Three charges in a plane, odd under reflection: bounding the mean square distance between particles 1 and 2 from both sides by a moment bootstrap

Particles 1, 2 and 3 move in the xy plane with masses 1, 1 and 0.2 and charges −1, −1 and 4, and their centre of mass is at rest. The distances of 1 and 2 from 3 are a and b, and from each other u. Throughout, ∇² stands for Σ∇ᵢ²/mᵢ and ∇f·∇g for Σ∇ᵢf·∇ᵢg/mᵢ, summed over the moving particles. E is the lowest level with orbital angular momentum 0 whose spatial wave function is odd under y → −y. In units with ħ = 1, in which the Coulomb energy of unit charges at unit distance is 1,
  H = −∇²/2 + V, with V = −4/a − 4/b + 1/u.
Take it as known from a trial state that E ≤ −1.1698. The trial state's other means are not bounds, however. The task is to bound the mean square distance between particles 1 and 2 in the exact state, without a basis set.

The configurations are |a − b| ≤ u ≤ a + b. The cosines of the triangle's angles at 1, 2 and 3 are c₁ = (a² + u² − b²)/(2au), c₂ = (b² + u² − a²)/(2bu) and c = (a² + b² − u²)/(2ab). The Cartesian coordinates x₁, y₁, x₂, y₂ are measured from 3. The lowest state is unique and has no nodes beyond those that its symmetry forces, so it is χ times a function of a, b and u that is symmetric in a and b, where χ = x₁y₂ − y₁x₂. As ∇²χ = 0, ∇²(χf) = χΔf, where Δf = ∇²f + 2∇χ·∇f/χ. Then
  |∇a|² = 6, |∇b|² = 6, |∇u|² = 2, ∇a·∇b = 5c, ∇a·∇u = c₁, ∇b·∇u = c₂, Δa = 18/a, Δb = 18/b, Δu = 6/u.
The quantity to bound is the mean of O = u². In the trial state, which comes from a large variational calculation, this mean is about 21.7 (computed).

Let ψ be the lowest state, ⟨X⟩ the mean of X with weight |ψ|², and g = ∇ ln(ψ/χ). For any function f, ⟨f(H − E)⟩ = 0, which after integrating by parts reads
  ⟨f|g|²/2 + f(V − E) − Δf/4⟩ = 0.
For any vector field Y, integrating by parts gives
  ⟨Y·g + div Y/2⟩ = 0,
where div includes the weight |χ|², so that div(h∇v) = ∇h·∇v + hΔv. Here Y and ∇f must stay bounded near the charges, have no jumps, and grow at most like a power, so that no boundary term is left. The bootstrap keeps a few of these identities, forgets that they come from a wave function, and allows any probability distribution of the configuration and of g that satisfies them. The bound is the most extreme mean of any allowed distribution. An identity that this distribution already satisfies can't improve it alone. One that it violates may not either, if other distributions tie with it. To prove a bound, add the identities with multipliers, so that f and Y become sums, and κ multiplies the virial theorem, ⟨|g|²/2 − V′/2⟩ = 0, where V′ is the derivative of V with respect to a dilation, which multiplies each term by its degree in length. Completing the square in g gives
  ⟨f(V − E) − κV′/2 − Δf/4 + div Y/2 − |Y|²/(2(f + κ))⟩ ≤ 0, provided that f ≥ 0 and f + κ ≥ 0.
As f ≥ 0, this stays true with E raised to −1.1698. Call the function in these brackets U. Then if O + U ≥ C everywhere, ⟨O⟩ ≥ C, and if O − U ≤ C everywhere, ⟨O⟩ ≤ C. “Proved” means that this was verified rigorously for all configurations by Bernstein subdivision. Proved bounds are rounded outwards. Limits are for ε → 0⁺, and a vanishing probability can still add to a mean that is large there. The distributions are rounded, so they meet even the kept identities only to within about 3% of their terms.

Each round scans a list of 25 simple identities for single additions, taking each f with its matching Y. It also looks for groups, by adding all the identities up to some degree and, if they gain, dropping the least useful in turn. It sets aside additions that gain too little, are numerically doubtful, or would bring more than 8 new identities or 18 in all. Of the rest it keeps the one with the largest estimate of ln(old gap/new gap)/(n + 1), even if another has a better bound. Here n is the number of identities added, and the gap is to the trial state's mean of O. Any other additions shown are picked afterwards, and only if their bounds are worse and don't nearly tie. The tests on the distributions also come afterwards, and play no part in the choice.

First the lower bound. Start with (1) and (2):
  (1) f = 1: ⟨|g|²⟩/2 − 4⟨1/a⟩ − 4⟨1/b⟩ + ⟨1/u⟩ − E = 0.
  (2) Y = ∇a + ∇b: ⟨∇a·g⟩ + ⟨∇b·g⟩ + 9⟨1/a⟩ + 9⟨1/b⟩ = 0.
With f = 2 and Y = 0.9∇a + 0.9∇b, ⟨O⟩ ≥ 0 is proved.
The allowed distribution with the smallest ⟨O⟩ is about this one (computed), which no wave function has:
  probability 1 at a = 1/ε + 1, b = 1/ε, u = 1 (both far away, in line on the same side of 3), with g = −0.45∇a − 0.45∇b
  probability 1.1ε at a = 5 + ε, b = ε, u = 5 (particle 2 at 3, in line on the same side of 3), with g = −0.45∇a − 0.45∇b

Round 1. Some of the candidate identities, tested on this distribution with E = −1.1698:
  (3) The virial theorem, from ⟨[H, G]⟩ = 0 for the generator G of dilations: ⟨|g|²⟩/2 − 2⟨1/a⟩ − 2⟨1/b⟩ + ⟨1/u⟩/2 = 0.
    Here the left side is 2.23 + 0 − 2.20 + 0.50 ≈ 0.53.
  (4) Y = ∇u: ⟨∇u·g⟩ + 3⟨1/u⟩ = 0.
    Here the left side is 0 + 3.00 ≈ 3.00.
  (5) Y = u∇u: ⟨u∇u·g⟩ + 4 = 0.
    Here the left side is 0 + 4.00 ≈ 4.00.
  (6) f = a + b: ⟨(a + b)|g|²⟩/2 − 9⟨1/a⟩/2 − 9⟨1/b⟩/2 − 8 − 4⟨a/b⟩ + ⟨a/u⟩ − 4⟨b/a⟩ + ⟨b/u⟩ − E⟨a + b⟩ = 0.
    Here the left side tends to +∞.
  (7) Y = a∇b + b∇a: ⟨b∇a·g⟩ + ⟨a∇b·g⟩ + 9⟨a/b⟩ + 9⟨b/a⟩ + 5⟨c⟩ = 0.
    Here the left side tends to −∞.
  (8) Y = a∇a + b∇b: ⟨a∇a·g⟩ + ⟨b∇b·g⟩ + 24 = 0.
    Here the left side tends to −∞.
Adding identities to those kept so far would give (computed):
  (3): ⟨O⟩ ≥ 1.4
  (6), (7) and (8): no gain (meaning under about 1% of what is left to gain)
  (3), (4), (5), (6) and (7): ⟨O⟩ ≥ 13.7
Keep (3), (4), (5), (6) and (7). Leaving one of them out would give, for example (computed):
  (4), (5), (6) and (7) alone: ⟨O⟩ ≥ 9.0
  (3), (4), (6) and (7) alone: ⟨O⟩ ≥ 7.2
With f = 13 + 3.1a + 3.1b, Y = (14 + 2b)∇a + (14 + 2a)∇b + (9u − 8)∇u and κ = 30, ⟨O⟩ ≥ 13.4 is proved.
The allowed distribution with the smallest ⟨O⟩ is about this one (computed), which no wave function has:
  probability 0.852 at a = 3.89, b = 3.84, u = 3.59 (55° apart as seen from 3), with g = −0.324∇a − 0.325∇b − 0.363∇u
  probability 0.12 at a = 2.4, b = 1.1, u = 1.3 (in line on the same side of 3), with g = −0.301∇a − 0.349∇b − 0.069∇u
  probability 0.028 at a = 4.65, b = 4.65, u = 9.3 (in line on opposite sides of 3), with g = −0.324∇a − 0.324∇b − 1.05∇u
  probability 0.058ε² at a = ε + ε², b = ε², u = ε (both at 3, in line on the same side of 3), with g = −0.326∇a − 0.326∇b + 0.186∇u

Round 2. Some of the candidate identities, tested on this distribution with E = −1.1698:
  (9) Y = a∇u + b∇u: ⟨(a + b)∇u·g⟩ + ⟨c₁ + c₂⟩/2 + 3⟨a/u⟩ + 3⟨b/u⟩ = 0.
    Here the left side is −7.52 + 0.42 + 3.48 + 3.08 ≈ −0.54.
  (10) f = u: ⟨u|g|²⟩/2 − 3⟨1/u⟩/2 + 1 − 4⟨u/a⟩ − 4⟨u/b⟩ − E⟨u⟩ = 0.
    Here the left side is 4.26 − 0.50 + 1.00 − 3.63 − 3.98 + 4.07 ≈ 1.22.
  (11) Y = u∇a + u∇b: ⟨u∇a·g⟩ + ⟨u∇b·g⟩ + ⟨c₁ + c₂⟩/2 + 9⟨u/a⟩ + 9⟨u/b⟩ = 0.
    Here the left side is −10.2 − 10.2 + 0.4 + 8.2 + 8.9 ≈ −2.9.
  (8) as above.
    Here the left side is −11.3 − 10.6 + 24.0 ≈ 2.1.
  (12) f = a² + b²: ⟨(a² + b²)|g|²⟩/2 − 24 − 4⟨a²/b⟩ + ⟨a²/u⟩ − 4⟨a⟩ − 4⟨b²/a⟩ + ⟨b²/u⟩ − 4⟨b⟩ − E⟨a² + b²⟩ = 0.
    Here the left side is 33.1 − 24.0 − 16.5 + 4.2 − 14.9 − 13.7 + 3.7 − 14.1 + 32.2 ≈ −10.0.
  (13) Y = a²∇b + b²∇a: ⟨b²∇a·g⟩ + ⟨a²∇b·g⟩ + 9⟨a²/b⟩ + 9⟨b²/a⟩ + 5⟨ac⟩ + 5⟨bc⟩ = 0.
    Here the left side is −39.6 − 42.4 + 37.0 + 30.8 + 10.2 + 9.3 ≈ 5.3.
  (14) Y = a²∇a + b²∇b: ⟨a²∇a·g⟩ + ⟨b²∇b·g⟩ + 15⟨a⟩ + 15⟨b⟩ = 0.
    Here the left side is −42.5 − 39.5 + 56.0 + 53.0 ≈ 27.0.
  (15) Y = u²∇u: ⟨u²∇u·g⟩ + 5⟨u⟩ = 0.
    Here the left side is −18.0 + 17.4 ≈ −0.6.
Adding identities to those kept so far would give (computed):
  (9): no gain
  (10) and (11): ⟨O⟩ ≥ 14.4
  (11): ⟨O⟩ ≥ 14.1
  (8), (10), (12), (13), (14) and (15): ⟨O⟩ ≥ 17.1
Keep (8), (10), (12), (13), (14) and (15). Leaving one of them out would give, for example (computed):
  (8), (10), (12), (13) and (14) alone: ⟨O⟩ ≥ 16.8
With f = 9.3 + 9.32a + 9.32b + 2u + 0.09a² + 0.09b², Y = (20 + 2a + 5.2b − 0.005a² + 0.04b²)∇a + (20 + 5.2a + 2b + 0.04a² − 0.005b²)∇b + (−10 + 13.5u + 0.2u²)∇u and κ = 50, ⟨O⟩ ≥ 16.9 is proved.
The allowed distribution with the smallest ⟨O⟩ is about this one (computed), which no wave function has:
  probability 0.577 at a = 4.02, b = 2.37, u = 3.63 (63° apart as seen from 3), with g = −0.316∇a − 0.361∇b − 0.325∇u
  probability 0.21 at a = 6.9, b = 6.9, u = 4.3 (36° apart as seen from 3), with g = −0.348∇a − 0.348∇b − 0.252∇u
  probability 0.12 at a = 3.8, b = 1.2, u = 2.6 (in line on the same side of 3), with g = −0.301∇a − 0.38∇b − 0.235∇u
  probability 0.081 at a = 5.48, b = 2.13, u = 7.61 (in line on opposite sides of 3), with g = −0.283∇a − 0.363∇b − 0.702∇u
  probability 0.012 at a = 0.7, b = 0.7, u = 1 (91° apart as seen from 3), with g = −0.337∇a − 0.337∇b − 0.05∇u
  probability 0.6ε³ at a = 1/ε + ε, b = ε, u = 1/ε (particle 2 at 3, particle 1 far away, in line on the same side of 3), with g = 0.056∇a − 0.44∇b − 2.22∇u
  probability 0.03ε² at a = ε + ε², b = ε, u = ε² (both at 3, in line on the same side of 3), with g = −0.337∇a − 0.337∇b + 0.169∇u

Round 3. Some of the candidate identities, tested on this distribution with E = −1.1698:
  (9) as above.
    Here the left side is −7.14 + 0.43 + 3.65 + 2.40 ≈ −0.66.
  (16) Y = au∇u + bu∇u: ⟨(au + bu)∇u·g⟩ + 4⟨a⟩ + 4⟨b⟩ + ⟨u(c₁ + c₂)⟩/2 = 0.
    Here the left side is −32.1 + 18.7 + 12.6 + 1.9 ≈ 1.1.
  (17) Y = a²∇u + b²∇u: ⟨(a² + b²)∇u·g⟩ + 3⟨a²/u⟩ + 3⟨b²/u⟩ + ⟨ac₁⟩ + ⟨bc₂⟩ = 0.
    Here the left side is −33.0 + 17.7 + 10.0 + 3.2 + 0.7 ≈ −1.4.
  (18) Y = ab∇u: ⟨ab∇u·g⟩ + 3⟨ab/u⟩ + ⟨ac₂⟩/2 + ⟨bc₁⟩/2 = 0.
    Here the left side is −14.7 + 12.5 + 0.4 + 0.9 ≈ −0.9.
  (11) as above.
    Here the left side is −11.1 − 11.4 + 0.4 + 7.8 + 14.2 ≈ −0.1.
  (19) f = au + bu: ⟨(au + bu)|g|²⟩/2 − ⟨c₁ + c₂⟩/2 − 3⟨a/u⟩/2 − 9⟨u/a⟩/2 − 3⟨b/u⟩/2 − 9⟨u/b⟩/2 + ⟨a⟩ − 4⟨au/b⟩ − 4⟨bu/a⟩ + ⟨b⟩ − 8⟨u⟩ − E⟨au + bu⟩ = 0.
    Here the left side is 39.1 − 0.4 − 1.8 − 3.9 − 1.2 − 7.1 + 4.7 − 30.6 − 10.0 + 3.1 − 31.5 + 37.6 ≈ −2.0.
  (20) Y = au∇b + bu∇a: ⟨bu∇a·g⟩ + ⟨au∇b·g⟩ + 9⟨au/b⟩ + 9⟨bu/a⟩ + ⟨ac₂⟩/2 + ⟨bc₁⟩/2 + 5⟨uc⟩ = 0.
    Here the left side is −39.3 − 56.1 + 68.8 + 22.4 + 0.4 + 0.9 + 6.8 ≈ 3.9.
  (21) Y = au∇a + bu∇b: ⟨au∇a·g⟩ + ⟨bu∇b·g⟩ + 24⟨u⟩ + ⟨ac₁⟩/2 + ⟨bc₂⟩/2 = 0.
    Here the left side is −53.9 − 40.0 + 94.5 + 1.6 + 0.3 ≈ 2.5.
  (22) f = ab: ⟨ab|g|²⟩/2 − 9⟨a/b⟩/2 − 9⟨b/a⟩/2 − 4⟨a⟩ + ⟨ab/u⟩ − 4⟨b⟩ − 5⟨c⟩/2 − E⟨ab⟩ = 0.
    Here the left side is 21.4 − 8.1 − 2.8 − 18.7 + 4.2 − 12.6 − 1.2 + 19.9 ≈ 2.1.
  (23) Y = ab∇a + ab∇b: ⟨ab∇a·g⟩ + ⟨ab∇b·g⟩ + ⟨a(24 + 5c)⟩/2 + ⟨b(24 + 5c)⟩/2 = 0.
    Here the left side is −54.8 − 55.1 + 61.7 + 42.1 ≈ −6.1.
Adding identities to those kept so far would give (computed):
  (9), (16), (17) and (18): ⟨O⟩ ≥ 19.6
  (11): no gain
  (19), (20) and (21): ⟨O⟩ ≥ 17.4
  (22) and (23): ⟨O⟩ ≥ 17.3
Keep (9), (16), (17) and (18). Leaving one of them out would give, for example (computed):
  (9), (16) and (17) alone: ⟨O⟩ ≥ 18.5
  (9), (16) and (18) alone: ⟨O⟩ ≥ 18.8
With f = 15.36 + 13.15a + 13.15b + 4.6u + 1.16a² + 1.16b², Y = (32.96 + 4a + 7.6b + 0.2a² + 0.54b²)∇a + (32.96 + 7.6a + 4b + 0.54a² + 0.2b²)∇b + (−16.8 − 3.6a − 3.6b + 22.3u + 0.37a² − ab + 1.2au + 0.37b² + 1.2bu − 0.6u²)∇u and κ = 84, ⟨O⟩ ≥ 19.5 is proved.
One more round was tried, but did not end in a better proved bound.

Now the upper bound. Start with (1) and (2).
No bound is found with these alone, so the search first adds (12), (13) and (14).
With f = 50 + 3.06a² + 3.06b² and Y = (28 + 0.3a² + 1.36b²)∇a + (28 + 1.36a² + 0.3b²)∇b, ⟨O⟩ ≤ 66 is proved.
The allowed distribution with the largest ⟨O⟩ is about this one (computed), which no wave function has:
  probability 0.44 at a = 4.44, b = 1.53, u = 2.91 (in line on the same side of 3), with g = −0.316∇a − 0.473∇b
  probability 0.3 at a = 5.8, b = 5.8, u = 11.6 (in line on opposite sides of 3), with g = −0.328∇a − 0.328∇b
  probability 0.26 at a = 3.09, b = 3.09, u = 3.15 (61° apart as seen from 3), with g = −0.404∇a − 0.404∇b
  probability 18ε⁴ at a = 1/ε² + 1/ε, b = 1/ε, u = 1/ε² (both far away, in line on the same side of 3), with g = −0.098∇a − 0.444∇b
  probability 2.7ε³ at a = 1/ε + ε, b = ε, u = 1/ε (particle 2 at 3, particle 1 far away, in line on the same side of 3), with g = −0.098∇a − 0.444∇b

Round 1. Some of the candidate identities, tested on this distribution with E = −1.1698:
  (3) as above.
    Here the left side is 1.14 − 0.47 − 0.85 + 0.13 ≈ −0.05.
  (24) f = u²: ⟨u²|g|²⟩/2 − 4 − 4⟨u²/a⟩ − 4⟨u²/b⟩ + ⟨u⟩ − E⟨u²⟩ = 0.
    Here the left side is 29.4 − 4.0 − 34.5 − 51.7 + 5.6 + 75.7 ≈ 20.5.
  (8) as above.
    Here the left side is −11.6 − 6.3 + 24.0 ≈ 6.1.
  (5) as above.
    Here the left side is −2.42 + 4.00 ≈ 1.58.
  (25) Y = u²∇a + u²∇b: ⟨u²∇a·g⟩ + ⟨u²∇b·g⟩ + 9⟨u²/a⟩ + 9⟨u²/b⟩ + ⟨u(c₁ + c₂)⟩ = 0.
    Here the left side is −88 − 95 + 78 + 116 + 8 ≈ 19.
  (6) as above.
    Here the left side is 7.09 − 1.06 − 1.91 − 8.00 − 7.35 + 1.08 − 2.85 + 0.64 + 9.02 ≈ −3.34.
  (7) as above.
    Here the left side is −6.2 − 11.9 + 16.5 + 6.4 + 1.3 ≈ 6.1.
Adding identities to those kept so far would give (computed):
  (3): no gain
  (8): ⟨O⟩ ≤ 53
  (5): ⟨O⟩ ≤ 62
  (24) and (25): ⟨O⟩ ≤ 44
  (6), (7) and (8): ⟨O⟩ ≤ 48
Keep (24) and (25). Leaving one of them out would give, for example (computed):
  (24) alone: ⟨O⟩ ≤ 56
  (25) alone: ⟨O⟩ ≤ 64
With f = 60 + 0.87a² + 0.87b² + 1.5u² and Y = (27 − 0.2a² + 0.76b² + 0.3u²)∇a + (27 + 0.76a² − 0.2b² + 0.3u²)∇b, ⟨O⟩ ≤ 45 is proved.
The allowed distribution with the largest ⟨O⟩ is about this one (computed), which no wave function has:
  probability 0.556 at a = 6.06, b = 3.05, u = 5.95 (73° apart as seen from 3), with g = −0.244∇a − 0.416∇b
  probability 0.35 at a = 7.43, b = 2.84, u = 7.62 (83° apart as seen from 3), with g = −0.195∇a − 0.419∇b
  probability 0.094 at a = 4.03, b = 1.07, u = 2.96 (in line on the same side of 3), with g = −0.309∇a − 0.473∇b
  probability 2.9ε² at a = 1.86/ε, b = 0.86/ε, u = 1/ε (both far away, in line on the same side of 3), with g = −0.033∇a − 0.54∇b
  probability 1.6ε³ at a = 1/ε + ε, b = ε, u = 1/ε (particle 2 at 3, particle 1 far away, in line on the same side of 3), with g = −0.042∇a − 0.447∇b

Round 2. Some of the candidate identities, tested on this distribution with E = −1.1698:
  (15) as above.
    Here the left side is −10.2 + 31.3 ≈ 21.1.
  (4) as above.
    Here the left side is −0.254 + 0.513 ≈ 0.259.
  (3) as above.
    Here the left side is 0.870 − 0.324 − 0.787 + 0.086 ≈ −0.155.
  (6) as above.
    Here the left side is 7.6 − 0.7 − 1.8 − 8.0 − 9.5 + 1.0 − 1.8 + 0.4 + 10.7 ≈ −2.1.
  (7) as above.
    Here the left side is −5.3 − 18.1 + 21.4 + 3.9 + 1.5 ≈ 3.4.
  (8) as above.
    Here the left side is −12.3 − 7.9 + 24.0 ≈ 3.8.
Adding identities to those kept so far would give (computed):
  (15): ⟨O⟩ ≤ 35.7
  (4): ⟨O⟩ ≤ 42.1
  (3): ⟨O⟩ ≤ 41.6
  (6), (7) and (8): ⟨O⟩ ≤ 39.1
Keep (15). With f = 60 + 1.001a² + 1.001b² + 2.03u² and Y = (27 − 0.2a² + 0.85b² + 0.5u²)∇a + (27 + 0.85a² − 0.2b² + 0.5u²)∇b + u²∇u, ⟨O⟩ ≤ 36.1 is proved.
The allowed distribution with the largest ⟨O⟩ is about this one (computed), which no wave function has:
  probability 0.907 at a = 4.84, b = 4.84, u = 6.13 (79° apart as seen from 3), with g = −0.333∇a − 0.333∇b − 0.205∇u
  probability 0.093 at a = 2.75, b = 0.52, u = 2.23 (in line on the same side of 3), with g = −0.362∇a − 0.46∇b − 0.064∇u
  probability 3.9ε³ at a = 1/ε + ε, b = ε, u = 1/ε (particle 2 at 3, particle 1 far away, in line on the same side of 3), with g = −0.099∇a − 0.445∇b − 0.33∇u
  probability 2.8ε² at a = 1.3/ε, b = 1/ε, u = 0.3/ε (both far away, in line on the same side of 3), with g = −0.194∇a − 0.446∇b − 0.031∇u
  probability 0.83ε⁴ at a = 1/ε² + 1/ε, b = 1/ε, u = 1/ε² (both far away, in line on the same side of 3), with g = −0.099∇a − 0.445∇b − 0.33∇u

Round 3. Some of the candidate identities, tested on this distribution with E = −1.1698:
  (19) as above.
    Here the left side is 52.8 − 0.6 − 1.2 − 5.5 − 1.1 − 7.0 + 4.6 − 42.2 − 22.4 + 4.4 − 46.1 + 67.0 ≈ 2.7.
  (21) as above.
    Here the left side is −75 − 70 + 138 + 2 + 1 ≈ −4.
  (20) as above.
    Here the left side is −69.5 − 75.0 + 95.0 + 50.4 + 1.3 + 1.4 + 6.5 ≈ 10.1.
  (9) as above.
    Here the left side is −7.31 + 0.57 + 2.49 + 2.21 ≈ −2.04.
  (7) as above.
    Here the left side is −11.0 − 11.9 + 12.6 + 8.3 + 1.4 ≈ −0.6.
  (10) as above.
    Here the left side is 5.41 − 0.28 + 1.00 − 4.90 − 6.19 + 6.75 ≈ 1.79.
  (11) as above.
    Here the left side is −14.6 − 14.6 + 0.6 + 11.0 + 13.9 ≈ −3.7.
  (4) as above.
    Here the left side is −0.757 + 0.569 ≈ −0.188.
Adding identities to those kept so far would give (computed):
  (19), (20) and (21): ⟨O⟩ ≤ 28.9
  (9): ⟨O⟩ ≤ 34.5
  (7): no gain
  (10) and (11): ⟨O⟩ ≤ 34.5
  (4): ⟨O⟩ ≤ 35.0
Keep (19), (20) and (21). Leaving one of them out would give, for example (computed):
  (19) and (21) alone: no gain
  (19) and (20) alone: ⟨O⟩ ≤ 29.1
With f = 50.8 + 0.05a² + au + 0.05b² + bu + 3.4u² and Y = (23.9 − 0.24a² − 0.2au + 0.21b² + bu + 0.85u²)∇a + (23.9 + 0.21a² + au − 0.24b² − 0.2bu + 0.85u²)∇b + 1.8u²∇u, ⟨O⟩ ≤ 29.2 is proved.
The allowed distribution with the largest ⟨O⟩ is about this one (computed), which no wave function has:
  probability 0.808 at a = 5.32, b = 2.75, u = 5.32 (75° apart as seen from 3), with g = −0.27∇a − 0.404∇b − 0.266∇u
  probability 0.16 at a = 3.9, b = 1.6, u = 2.3 (in line on the same side of 3), with g = −0.33∇a − 0.476∇b − 0.12∇u
  probability 0.032 at a = 6.75, b = 0.85, u = 7.6 (in line on opposite sides of 3), with g = −0.19∇a − 0.431∇b − 0.338∇u
  probability 1.9ε² at a = 2/ε, b = 1.3/ε, u = 1.3/ε (both far away, 40° apart as seen from 3), with g = −0.194∇a − 0.4∇b − 0.295∇u
  probability 0.2ε² at a = 1/ε + 7.5, b = 1/ε + 2.5, u = 10 (both far away, in the same direction from 3), with g = 0.3∇a + 0.3∇b

Round 4. Some of the candidate identities, tested on this distribution with E = −1.1698:
  (6) as above.
    Here the left side is 8.30 − 0.89 − 1.94 − 8.00 − 8.83 + 1.11 − 1.95 + 0.53 + 8.94 ≈ −2.73.
  (7) as above.
    Here the left side is −6.4 − 15.4 + 19.9 + 4.4 + 1.7 ≈ 4.2.
  (8) as above.
    Here the left side is −12.8 − 7.5 + 24.0 ≈ 3.7.
  (10) as above.
    Here the left side is 5.14 − 0.34 + 1.00 − 3.75 − 8.32 + 5.74 ≈ −0.53.
  (11) as above.
    Here the left side is −11.7 − 14.3 + 0.5 + 8.4 + 18.7 ≈ 1.6.
  (3) as above.
    Here the left side is 1.12 − 0.40 − 0.86 + 0.11 ≈ −0.03.
  (4) as above.
    Here the left side is −0.760 + 0.677 ≈ −0.083.
Adding identities to those kept so far would give (computed):
  (6), (7) and (8): ⟨O⟩ ≤ 25.9
  (3): ⟨O⟩ ≤ 28.8
  (4): ⟨O⟩ ≤ 28.8
  (6), (10) and (11): ⟨O⟩ ≤ 24.6
Keep (6), (10) and (11). Leaving one of them out would give, for example (computed):
  (10) and (11) alone: ⟨O⟩ ≤ 26.7
  (6) and (10) alone: ⟨O⟩ ≤ 26.7
With f = 21.5 − 2.2a − 2.2b + 11.6u + 1.105a² + 0.5au + 1.105b² + 0.5bu + 3.1u² and Y = (8.5 + 4.4u + 0.264a² − 0.5au + 0.376b² + 1.1bu + 0.63u²)∇a + (8.5 + 4.4u + 0.376a² + 1.1au + 0.264b² − 0.5bu + 0.63u²)∇b + 2.35u²∇u, ⟨O⟩ ≤ 24.7 is proved.

Together, 19.5 ≤ ⟨O⟩ ≤ 24.7.